O(5) quantum rotors on the chain

Each site of the infinite chain has a unit vector n with 5 components, whose squared angular momentum L² has levels l(l + 3). A site has 2 neighbours.
H = ½ Σ L_i² − 5 Σ_⟨ij⟩ n_i·n_j.
Bound the ground-state energy per site, e.

Bounds are rounded outwards (lower ones down, upper ones up). Gaps come from the printed bounds.

Write the coupling as −5n·γn, where the matrix γ has 1/2 on bonds. Then −1 ≤ γ ≤ 1, and dropping L² gives e ≥ −5. Next give each bond the share |γ_ij| of its ends' kinetic energy. Its ground state is rotation invariant, and there it is |γ_ij| times the pendulum L² − 10 cos θ, with cos θ = n_i·n_j, which is tridiagonal on the zonal harmonics C_l, since cos θ C_l = ((l + 3)C_(l+1) + l C_(l−1))/(2l + 3). Its off-diagonal entries are negative, so putting any positive numbers in place of the C_l bounds it by the least ratio of a row's value to its C_l. Successive ratios C_l/C_(l−1) = 0.353, 0.232, 0.163, 0.145, 1, 1, … give at least −3.53. The shares add up to ½ per site, so e ≥ −1.765.

Completing a square gives L_i² ≥ div F_i − F_i² for any tangent field F_i. For a matrix B = b(γ), let F_i be the part of (Bn)_i tangent to the sphere, and s = n_i·(Bn)_i. Then L_i² ≥ 4(B_ii − s) + s² − (Bn)_i², and s² − 4s ≥ −4. What is left of H is a quadratic form in unit vectors, which its extreme eigenvalue bounds, so
e ≥ 2 tr b − 2 − ½ max(b² + 10γ),
with the trace taken per site and the maximum over −1 ≤ γ ≤ 1. Closed walks give tr γ² = 2/2² = 1/2, tr γ⁴ = 6/2⁴ and tr γ⁶ = 20/2⁶, while tr γ = tr γ³ = tr γ⁵ = 0.
b = 2.96 − 1.69γ has tr b = 2.96 and b² + 10γ = 8.7616 − 0.0048γ + 2.8561γ² ≤ 11.623, so e ≥ −1.892.
b = 3.25 − 1.75γ − 0.5γ² has tr b = 3 and b² + 10γ = 10.5625 − 1.375γ − 0.1875γ² + 1.75γ³ + 0.25γ⁴ ≤ 11.001, so e ≥ −1.501.
b = 3.28 − 1.52γ − 0.57γ² − 0.32γ³ has tr b = 2.995 and b² + 10γ = 10.7584 + 0.0288γ − 1.4288γ² − 0.3664γ³ + 1.2977γ⁴ + 0.3648γ⁵ + 0.1024γ⁶ ≤ 10.759, so e ≥ −1.390.
The spherical model's b = √(10.28 − 10γ) has tr b ≥ 2.9270 by Gauss quadrature, so e ≥ −1.286.

From above, independent rotors with |ψ|² = exp(κ cos θ) have ⟨cos θ⟩ = m(κ) = I_(5/2)(κ)/I_(3/2)(κ) and energy ½κm − 5m². At κ = 4.1, m = 0.5899 and e ≤ −0.530. Let h = 10γn. The Jastrow state |ψ|² = exp(½β Σ n·h) has, by parts, the energy (½β − ½)⟨n·h⟩. Take β = 0.44. Its bonds are independent, so ⟨n·h⟩ = 10m(2.2) ≥ 3.897, and e ≤ −1.091.

The table collects the lower bounds, by the degree of b. Gaps to −1.091 are relative to the best trial state's |e|, 1.091.
method | e ≥ | gap | seconds
single bonds | −1.765 | 62% | –
degree 1 | −1.892 | 73% | 0.005
degree 2 | −1.501 | 38% | 0.007
degree 3 | −1.390 | 27% | 0.008
degree 5 | −1.317 | 21% | 0.02
degree 8 | −1.294 | 19% | 0.06
square root | −1.286 | 18% | 0.1
So −1.286 ≤ e ≤ −1.091. Second-order perturbation theory gives −(25)/20 ≈ −1.250, which isn't excluded. Spin waves give −5 + 2 × 2.847 ≈ 0.69, above a trial state.

With N components, the coupling scaled as N(N − 1), and the better lower bound's gap relative to the size of the upper bound:
N | factor | e ≥ (bonds) | e ≥ (square root) | e ≤ | state | gap
2 | 0.1 | −0.190 | −0.175 | −0.112 | Jastrow | 56%
3 | 0.3 | −0.548 | −0.438 | −0.332 | Jastrow | 32%
9 | 3.6 | −6.22 | −4.29 | −3.87 | Jastrow | 11%
16 | 12 | −20.46 | −13.72 | −12.80 | Jastrow | 7.2%
32 | 49.6 | −83.81 | −55.27 | −52.71 | Jastrow | 4.9%